Two-electron density-matrix bounds for hydrogen peroxide (HOOH) with its H1–O1–O2–H2 dihedral at 60°, (10e, 8o)

The model geometry is C2, with these bond lengths in Å: O1–O2 1.42; O1–H1, O2–H2 0.97. Angle: H1–O1–O2 101°. Dihedral: H1–O1–O2–H2 −117°. From there the two halves turn rigidly about O1–O2, until the dihedral H1–O1–O2–H2 is 60°. H is the Coulomb Hamiltonian of 10 electrons in the 8 natural orbitals of a ¹A CASSCF/cc-pVDZ solution, with 4 inner orbitals (2 a, 2 b) kept full. This finite model is defined by its integrals in double precision, and its lower bounds say nothing about the continuum.

Orbitals (C2 labels; main atomic weights):
1 (a): mainly s; O 2s 88%
2 (b): mainly s; O 2s 80%, O 2p 18%
3 (a): σ(O–H); O 2p 69%, H 1s 27%
4 (b): σ(O–H); O 2p 66%, H 1s 31%
5 (a): σ(O1–O2); O 2p 97%
6 (b): σ*(O1–O2); O 2p 87%, O 2s 10%
7 (a): σ*(O–H); H 1s 58%, O 2p 21%, non-valence 12%
8 (b): σ*(O–H); H 1s 62%, O 2p 25%

The determinant Φ with occupations |22222000⟩ lies at −150.7775 hartree. E is H's lowest singlet eigenvalue, in millihartree (mEh) from there, and −E will be called the correlation energy. How closely does each positivity condition bound E, and what does it forbid?

Energy bounds are rounded outwards (lower ones down, upper ones up). The gaps and percentages that follow come from the printed numbers, and are rounded down where marked ≥.

⟨H⟩ is linear in the one- and two-electron density matrices (the moments), so its minimum under conditions that every state obeys is a lower bound, here certified in interval arithmetic. The minimizing moments are called the optimum. With annihilators a, occupations n = a†a and their total N, ⟨B†B⟩ ≥ 0 for any linear combination B of monomials aa (D), a†a† (Q) or a†a (G). For aaa (T1) or a†aa (T2), the three-electron terms cancel in ⟨B†B + BB†⟩ ≥ 0. The moments are spin-invariant, and obey the sum rules ⟨X(N − 10)⟩ = ⟨XS_z⟩ = 0 for X = 1 or a†a. So the 10 electrons form 15 singlet and 30 triplet pairs, and the 6 holes 6 and 9. The 580 distinct moments fill blocks of these sizes.
operators | A | B
D, Q, spin 0 | 20 | 16
D, Q, spin 1 | 12 | 16
G, spin 0 | 32 | 32
G, spin 1 | 32 | 32
T1, spin 1/2 | 84 | 84
T1, spin 3/2 | 28 | 28
T2, spin 1/2 | 256 | 256
T2, spin 3/2 | 112 | 112

H couples Φ by V = 239 mEh to a function with occupations |22220200⟩ that lies Δ = 1314 above it, so those two alone reach about Δ/2 − √(V² + Δ²/4) = −42. Full CI (600 ¹A functions) gives a state Ψ with the leading weights |22222000⟩ 0.945, |22220200⟩ 0.024, |22112011⟩ 0.0096, |22211110⟩ 0.0038, |22121101⟩ 0.0035, |22202002⟩ 0.0030 and occupations 1.999, 1.997, 1.977, 1.974, 1.942, 0.061, 0.025, 0.025. Ψ proves E ≤ −107.873 and is numerically exact, so a lower bound's gap to that is its own slack. Among cheaper upper bounds, CISD (72 functions) gives −104.1, CISDT (236 functions) gives −104.5 and CISDTQ (461 functions) gives −107.839.

In the ladder, Pauli caps each spin orbital at one electron. An eigenvalue is the least value of a condition's mean square over B with coefficients of norm 1, and the last column has those below −10⁻⁵ of the next two conditions, at each optimum.
conditions | E ≥ | gap | gap over −E | seconds | eigenvalues
D | −12177 | 12069.127 | 11188% | 0.1 | Q −4.0, G −20
D+Pauli | −8273 | 8165.127 | 7569% | 0.2 | Q −1.0, G −7.2
DQ | −398 | 290.127 | 269% | 0.2 | G −0.89, T1 −0.31
DG | −133.1 | 25.227 | 23% | 0.3 | Q −0.040, T1 −0.030
DQG | −114.08 | 6.207 | 5.8% | 0.4 | T1 −0.0032, T2 −0.0060
DQG+T1 | −111.48 | 3.607 | 3.3% | 0.6 | T2 −0.0016
DQG+T2 | −108.174 | 0.301 | 0.28% | 4.5 | T1 −0.00001
DQG+T1+T2 | −108.172 | 0.299 | 0.28% | 4.6 | –

D alone lets orbital 1 [mainly s] hold 3.55 electrons, and Pauli closes 32% of the D gap.

The D+Pauli optimum violates Q, for example on orbitals 1, 2 [mainly s]. Take B₁ = a†₁↑a†₁↓ and B₂ = a†₂↑a†₂↓.
rounded mean of | Ψ | D+Pauli
B₁†B₁ = (1−n₁↑)(1−n₁↓) = 1 − n₁↑ − n₁↓ + n₁↑n₁↓ | 0.000 | 0.170
B₂†B₂ = (1−n₂↑)(1−n₂↓) = 1 − n₂↑ − n₂↓ + n₂↑n₂↓ | 0.001 | −0.275
B₁†B₂ = a₁↓a₁↑a†₂↑a†₂↓ = a†₂↑a†₂↓a₁↓a₁↑ | 0.001 | −0.909
The last column's −0.275 for B₂ is already impossible, and the cross term makes it worse. For B = B₁ + B₂, ⟨B†B⟩ = 0.170 − 0.275 − 2×0.909 = −1.923, against 0.003 in Ψ. In all, Q closes 96% of the D+Pauli gap. Imposing this 2×2 block alone gives E ≥ −7993, or 3.6% of the gain from Q. All of Q on these 2 orbitals gives E ≥ −7696, or 7.3% of that gain.

The DQ optimum violates G, for example on orbitals 3, 4 [σ(O–H)]. Take B₁ = a†₄↓a₃↓ and B₂ = a†₃↑a₄↑.
rounded mean of | Ψ | DQ
B₁†B₁ = n₃↓(1−n₄↓) = n₃↓ − n₃↓n₄↓ | 0.013 | 0.048
B₂†B₂ = (1−n₃↑)n₄↑ = n₄↑ − n₃↑n₄↑ | 0.011 | 0.036
B₁†B₂ = a†₃↓a₄↓a†₃↑a₄↑ = a†₃↑a†₃↓a₄↓a₄↑ | 0.005 | −0.197
In the last column the cross term's size exceeds the Cauchy–Schwarz limit √(0.048×0.036) = 0.042. For B = B₁ + B₂, ⟨B†B⟩ = 0.048 + 0.036 − 2×0.197 = −0.310, against 0.034 in Ψ. In all, G closes 98% of the DQ gap. Imposing this 2×2 block alone gains next to nothing. All of G on these 2 orbitals gains next to nothing.

The DG optimum violates Q, for example on orbitals 2 [mainly s], 5 [σ(O1–O2)] and 6 [σ*(O1–O2)]. Take B₁ = a†₆↑a†₆↓, B₂ = a†₅↑a†₅↓ and B₃ = a†₂↑a†₂↓.
rounded mean of | Ψ | DG
B₁†B₁ = (1−n₆↑)(1−n₆↓) = 1 − n₆↑ − n₆↓ + n₆↑n₆↓ | 0.965 | 0.951
B₂†B₂ = (1−n₅↑)(1−n₅↓) = 1 − n₅↑ − n₅↓ + n₅↑n₅↓ | 0.025 | 0.026
B₃†B₃ = (1−n₂↑)(1−n₂↓) = 1 − n₂↑ − n₂↓ + n₂↑n₂↓ | 0.001 | 0.005
B₁†B₂ = a₆↓a₆↑a†₅↑a†₅↓ = a†₅↑a†₅↓a₆↓a₆↑ | −0.155 | −0.170
B₁†B₃ = a₆↓a₆↑a†₂↑a†₂↓ = a†₂↑a†₂↓a₆↓a₆↑ | −0.027 | −0.076
B₂†B₃ = a₅↓a₅↑a†₂↑a†₂↓ = a†₂↑a†₂↓a₅↓a₅↑ | 0.004 | −0.003
For B = B₁ + 3B₂ + 3B₃, the last column gives ⟨B†B⟩ = 0.951 + 9×0.026 + 9×0.005 − 6×0.170 − 6×0.076 − 18×0.003 = −0.300, against 0.179 in Ψ. In all, Q closes 75% of the DG gap. Imposing this 3×3 block alone gives E ≥ −130.1, or 16% of the gain from Q. All of Q on these 3 orbitals gives E ≥ −129.7, or 18% of that gain.

The DQG optimum violates T1, for example on orbitals 3, 4 [σ(O–H)], 5 [σ(O1–O2)], 6 [σ*(O1–O2)] and 7, 8 [σ*(O–H)]. Take B₁ = a₇↑a₆↑a₄↓, B₂ = a₈↑a₆↑a₃↓ and B₃ = a₆↓a₆↑a₅↑ (braces are anticommutators).
rounded mean of | Ψ | DQG
{B₁†, B₁} = n₄↓n₆↑n₇↑ + (1−n₄↓)(1−n₆↑)(1−n₇↑) = 1 − n₄↓ − n₆↑ − n₇↑ + n₄↓n₆↑ + n₄↓n₇↑ + n₆↑n₇↑ | 0.0064 | 0.0067
{B₂†, B₂} = n₃↓n₆↑n₈↑ + (1−n₃↓)(1−n₆↑)(1−n₈↑) | 0.0058 | 0.0056
{B₃†, B₃} = n₅↑n₆↑n₆↓ + (1−n₅↑)(1−n₆↑)(1−n₆↓) | 0.0016 | 0.0015
{B₁†, B₂} = [n₆↑ + (1−n₆↑)]a†₄↓a†₇↑a₈↑a₃↓ = a†₄↓a†₇↑a₈↑a₃↓ | 0.0049 | 0.0049
{B₁†, B₃} = [n₆↑ + (1−n₆↑)]a†₄↓a†₇↑a₆↓a₅↑ = a†₄↓a†₇↑a₆↓a₅↑ | −0.0004 | −0.0019
{B₂†, B₃} = [n₆↑ + (1−n₆↑)]a†₃↓a†₈↑a₆↓a₅↑ = a†₃↓a†₈↑a₆↓a₅↑ | 0.0003 | 0.0017
For B = B₁ − B₂ + B₃, the last column gives ⟨B†B + BB†⟩ = 0.0067 + 0.0056 + 0.0015 − 2×0.0049 − 2×0.0019 − 2×0.0017 = −0.0032, against 0.0026 in Ψ. In all, T1 closes 42% of the DQG gap. Imposing this 3×3 block alone gives E ≥ −114.04, or 1.5% of the gain from T1. All of T1 on these 6 orbitals gives E ≥ −113.17, or 35% of that gain.

The DQG optimum violates T2, for example on orbitals 4 [σ(O–H)], 5 [σ(O1–O2)], 6 [σ*(O1–O2)] and 7 [σ*(O–H)]. Take B₁ = a†₄↓a₇↑a₅↑ and B₂ = a†₅↓a₆↑a₅↑.
rounded mean of | Ψ | DQG
{B₁†, B₁} = (1−n₄↓)n₅↑n₇↑ + n₄↓(1−n₅↑)(1−n₇↑) = n₄↓ − n₄↓n₅↑ − n₄↓n₇↑ + n₅↑n₇↑ | 0.0315 | 0.0287
{B₂†, B₂} = n₅↑(1−n₅↓)n₆↑ + (1−n₅↑)n₅↓(1−n₆↑) | 0.0009 | 0.0006
{B₁†, B₂} = −[n₅↑ + (1−n₅↑)]a†₅↓a†₇↑a₆↑a₄↓ = −a†₅↓a†₇↑a₆↑a₄↓ | −0.0032 | −0.0062
In the last column the cross term's size exceeds the Cauchy–Schwarz limit √(0.0287×0.0006) = 0.0041. For B = B₁ + 4B₂, ⟨B†B + BB†⟩ = 0.0287 + 16×0.0006 − 8×0.0062 = −0.0113, against 0.0203 in Ψ. In all, T2 closes 95% of the DQG gap. Imposing this 2×2 block alone gives E ≥ −114.06, or 0.3% of the gain from T2. All of T2 on these 4 orbitals gives E ≥ −113.89, or 3.2% of that gain.

The DQG+T1 optimum violates T2, for example on orbitals 1, 2 [mainly s] and 3 [σ(O–H)]. Take B₁ = a†₂↓a₃↑a₁↑ and B₂ = a†₁↓a₃↑a₂↑.
rounded mean of | Ψ | DQG+T1
{B₁†, B₁} = n₁↑(1−n₂↓)n₃↑ + (1−n₁↑)n₂↓(1−n₃↑) = n₂↓ − n₁↑n₂↓ + n₁↑n₃↑ − n₂↓n₃↑ | 0.00114 | 0.00170
{B₂†, B₂} = (1−n₁↓)n₂↑n₃↑ + n₁↓(1−n₂↑)(1−n₃↑) | 0.00054 | 0.00029
{B₁†, B₂} = −[n₃↑ + (1−n₃↑)]a†₁↑a†₁↓a₂↓a₂↑ = −a†₁↑a†₁↓a₂↓a₂↑ | −0.00066 | −0.00095
In the last column the cross term's size exceeds the Cauchy–Schwarz limit √(0.00170×0.00029) = 0.00070. For B = B₁ + 2B₂, ⟨B†B + BB†⟩ = 0.00170 + 4×0.00029 − 4×0.00095 = −0.00094, against 0.00066 in Ψ. In all, T2 closes 92% of the DQG+T1 gap. Imposing this 2×2 block alone gains next to nothing. All of T2 on these 3 orbitals gains next to nothing.

The optima's moments, here and above, are uncertified. In this selection, n with no arrow counts both spins, and S is an orbital's spin.
rounded mean of | Ψ | DQG+T1+T2 | DQG+T1 | DQG | DQ
n₁ | 1.999 | 1.998 | 1.998 | 1.998 | 1.928
n₂ | 1.997 | 1.997 | 1.996 | 1.996 | 1.866
n₃ | 1.977 | 1.977 | 1.976 | 1.975 | 1.569
n₄ | 1.974 | 1.974 | 1.972 | 1.971 | 1.545
n₅ | 1.942 | 1.942 | 1.940 | 1.939 | 1.739
n₆ | 0.061 | 0.062 | 0.065 | 0.066 | 0.376
n₇ | 0.025 | 0.026 | 0.027 | 0.028 | 0.502
n₈ | 0.025 | 0.025 | 0.027 | 0.027 | 0.476
a†₆↑a†₆↓a₅↓a₅↑ | −0.155 | −0.155 | −0.157 | −0.159 | −0.335
a†₈↑a†₈↓a₄↓a₄↑ | −0.055 | −0.056 | −0.058 | −0.059 | −0.342
a†₇↑a†₇↓a₃↓a₃↑ | −0.050 | −0.050 | −0.051 | −0.051 | −0.346
S₇·S₈ | −0.008 | −0.008 | −0.007 | −0.008 | 0.111
S₃·S₄ | −0.007 | −0.007 | −0.007 | −0.008 | 0.115

So −108.172 ≤ E ≤ −107.873. CISD provably holds at least 104.1/114.08 ≥ 91.2% of the correlation energy by DQG, and 104.1/108.172 ≥ 96.2% by DQG+T1+T2.